Bounds on the magnetization curve of the spin-1 Heisenberg antiferromagnet on the stacked square-kagome lattice, J = (1, 3/4, 1/4, 1)

Spins 1 sit on the infinite stacked square-kagome lattice (identical layers directly above each other). Its 3D cell has six sites (A1, A2, B1 to B4), and B2(0,1,0) is B2 shifted by (0,1,0) cells. Each cell's 18 bonds form four symmetry classes:
class 1, J₁ = 1: A1–B1, A1–B2(0,1,0), A1–B3, A1–B4(0,1,0), A2–B1(−1,0,0), A2–B2(−1,0,0), A2–B3, A2–B4 (in a layer, making sheets)
class 2, J₂ = 3/4: B1–B2, B1–B3, B2–B4, B3–B4 (in a layer, making squares)
class 3, J₃ = 1/4: A1–A1(0,0,1), A2–A2(0,0,1) (between layers, making chains)
class 4, J₄ = 1: B1–B1(0,0,1), B2–B2(0,0,1), B3–B3(0,0,1), B4–B4(0,0,1) (between layers, making chains)
H = Σ J Sᵢ·Sⱼ − h Σ Sᶻᵢ counts each bond once, with ħ = 1. Bound the ground-state energy per site e at every h ≥ 0, and the field h* at which all spins become polarized.

Decimal bounds and ranges are rounded outwards (lower ends down, upper ends up), the cone's coefficient of sin²θ up and its highest h down. Gaps and the trial energy's size come from the rounded bounds.

Let c₁, c₂, c₃, c₄ be the mean of ⟨S·S⟩ over each class, and m that of ⟨Sᶻ⟩, which by site letter is m = (1/3)m(A) + (2/3)m(B). Then e = (4/3)c₁ + (1/2)c₂ + (1/12)c₃ + (2/3)c₄ − hm. A piece with total spin T has Tᶻ ≤ T, so any rising line under its levels, plotted against T, is an operator inequality in Tᶻ. Averaged over the piece's symmetry copies, it holds for these means in any state. S₁, S₂, … are a piece's spins as listed, and a sum of spins shares its letter with its quantum number.

The bond A1–B1 has levels −2, −1, 1 at T = 0, 1, 2, so c₁ ≥ max[−2, m(A) + m(B) − 2, 2m(A) + 2m(B) − 3].
The bond B1–B2 likewise gives c₂ ≥ max[−2, 2m(B) − 2, 4m(B) − 3].
The bond A1–A1(0,0,1) likewise gives c₃ ≥ max[−2, 2m(A) − 2, 4m(A) − 3].
The bond B1–B1(0,0,1) likewise gives c₄ ≥ max[−2, 2m(B) − 2, 4m(B) − 3].
(a) On the triangle {A1, B1, B3}, T = S₁+S₂+S₃ gives S₁·S₂ + S₁·S₃ + S₂·S₃ = (1/2)T(T+1) − 3. Its lowest level for each T is −3, −2, 0, 3 at T = 0, 1, 2, 3, and Tᶻ averages to m(A) + 2m(B). So
  2c₁ + c₂ ≥ max[−3, m(A) + 2m(B) − 3, 2m(A) + 4m(B) − 4, 3m(A) + 6m(B) − 6].
(b) On the three-arm star {B1, A1, B1(0,0,1), B1(0,0,−1)}, K = S₂+S₃+S₄ and T = S₁+K give S₁·K = (1/2)T(T+1) − (1/2)K(K+1) − 1. Its lowest level for each T is −2, −3, −4, −1, 3 at T = 0, 1, 2, 3, 4, and Tᶻ averages to m(A) + 3m(B). So
  c₁ + 2c₄ ≥ max[−4, 3m(A) + 9m(B) − 10, 4m(A) + 12m(B) − 13].

Minimizing e under these, with c₁ ≤ 1, c₂ ≤ 1, c₃ ≤ 1, c₄ ≤ 1, |m(A)| ≤ 1 and |m(B)| ≤ 1, gives a broken line:
h | optimal c₁, c₂, c₃, c₄ | optimal m(A), m(B) | e ≥
0 to 3/2 | −2/3, −5/3, −2, −5/3 | −1/3, 1/6 | −3
3/2 to 7/3 | −8/5, 1, −2, −6/5 | 0, 2/5 | −13/5 − (4/15)h
7/3 to 23/6 | −4/3, 2/3, −4/3, −4/3 | 1/3, 1/3 | −22/9 − (1/3)h
23/6 to 14/3 | −6/5, 3/5, −1, −7/5 | 1/2, 3/10 | −139/60 − (11/30)h
14/3 to 6 | −1, 1/2, 0, −3/2 | 3/4, 1/4 | −25/12 − (5/12)h
6 to 19/2 | 0, 0, 1, −1 | 1, 1/2 | −7/12 − (2/3)h
above 19/2 | 1, 1, 1, 1 | 1, 1 | 31/12 − h
As e is concave in h, and its slope is at least −1, only the corners need proof, each by a positive combination of the inequalities. For example:
  h = 0: e = (1/12)c₃ + (1/2)(2c₁ + c₂) + (1/3)(c₁ + 2c₄) ≥ −1/6 − 3/2 − 4/3 = −3
  h = 23/6: e = (1/9)(c₁ − m(A) − m(B)) + (1/12)(c₃ − 2m(A)) + (2/9)(c₄ − 2m(B)) + (1/2)(2c₁ + c₂ − 2m(A) − 4m(B)) + (2/9)(c₁ + 2c₄) ≥ −2/9 − 1/6 − 4/9 − 2 − 8/9 = −67/18
  h = 19/2: e = (2/3)(−m(A)) + (1/3)(c₁ − 2m(A) − 2m(B)) + (1/12)(c₃ − 4m(A)) + (2/3)(c₄ − 4m(B)) + (1/2)(2c₁ + c₂ − 3m(A) − 6m(B)) ≥ −2/3 − 1 − 1/4 − 2 − 3 = −83/12

Trial states give upper bounds. In the cone state the spins have azimuth 0° at A1, 0° at A2, 135° at B1, 225° at B2, 225° at B3, 135° at B4, advancing by 0°, 0° and 180° per cell along the axes, and one polar angle θ. So e ≤ −1.6928 sin²θ + (31/12) cos²θ − h cos θ, which is least at cos θ ≈ 0.1169 h, up to 1.
State 1 has all spins up: c₁ = 1, c₂ = 1, c₃ = 1, c₄ = 1 and m = 1, so e ≤ 31/12 − h.

The pieces are added one at a time below. Gaps are relative to 1.692, the size of the trial energy at h = 0. The last column is what the inequalities allow once e is at most the trial energy, before that is rounded.
h | e ≥ from bonds | with (a) | with (b) | e ≤ | gap | m over its saturated value
0 | −5.167 | −3.667 | −3.000 | −1.692 (cone) | 77% | ≤ 0.49
2 | −5.167 | −3.667 | −3.134 | −1.926 (cone) | 71% | ≤ 0.67
4 | −5.167 | −3.917 | −3.784 | −2.628 (cone) | 68% | ≤ 0.78
6 | −5.584 | −4.584 | −4.584 | −3.797 (cone) | 47% | 0.17 to 0.90
8 | −6.584 | −5.917 | −5.917 | −5.434 (cone) | 29% | 0.42 to 0.99

Above h = 19/2 the lower bound equals the polarized state's energy, so h* ≤ 19/2. The cone is lower than that state up to h = 8.552. Small tilts εu, with u = 0, 0, −1, 1, 1, −1 on A1, A2, B1, B2, B3, B4 and reversed with each step along the third axis, do better. As Σ(uᵢ − uⱼ)² is 8, 16, 0 and 16 by class, they change a cell's energy by ε²/2 times hΣSᵢuᵢ² − ΣJSᵢSⱼ(uᵢ − uⱼ)² = 4h − 36, which is negative for h < 9. So 9.000 ≤ h* ≤ 9.500.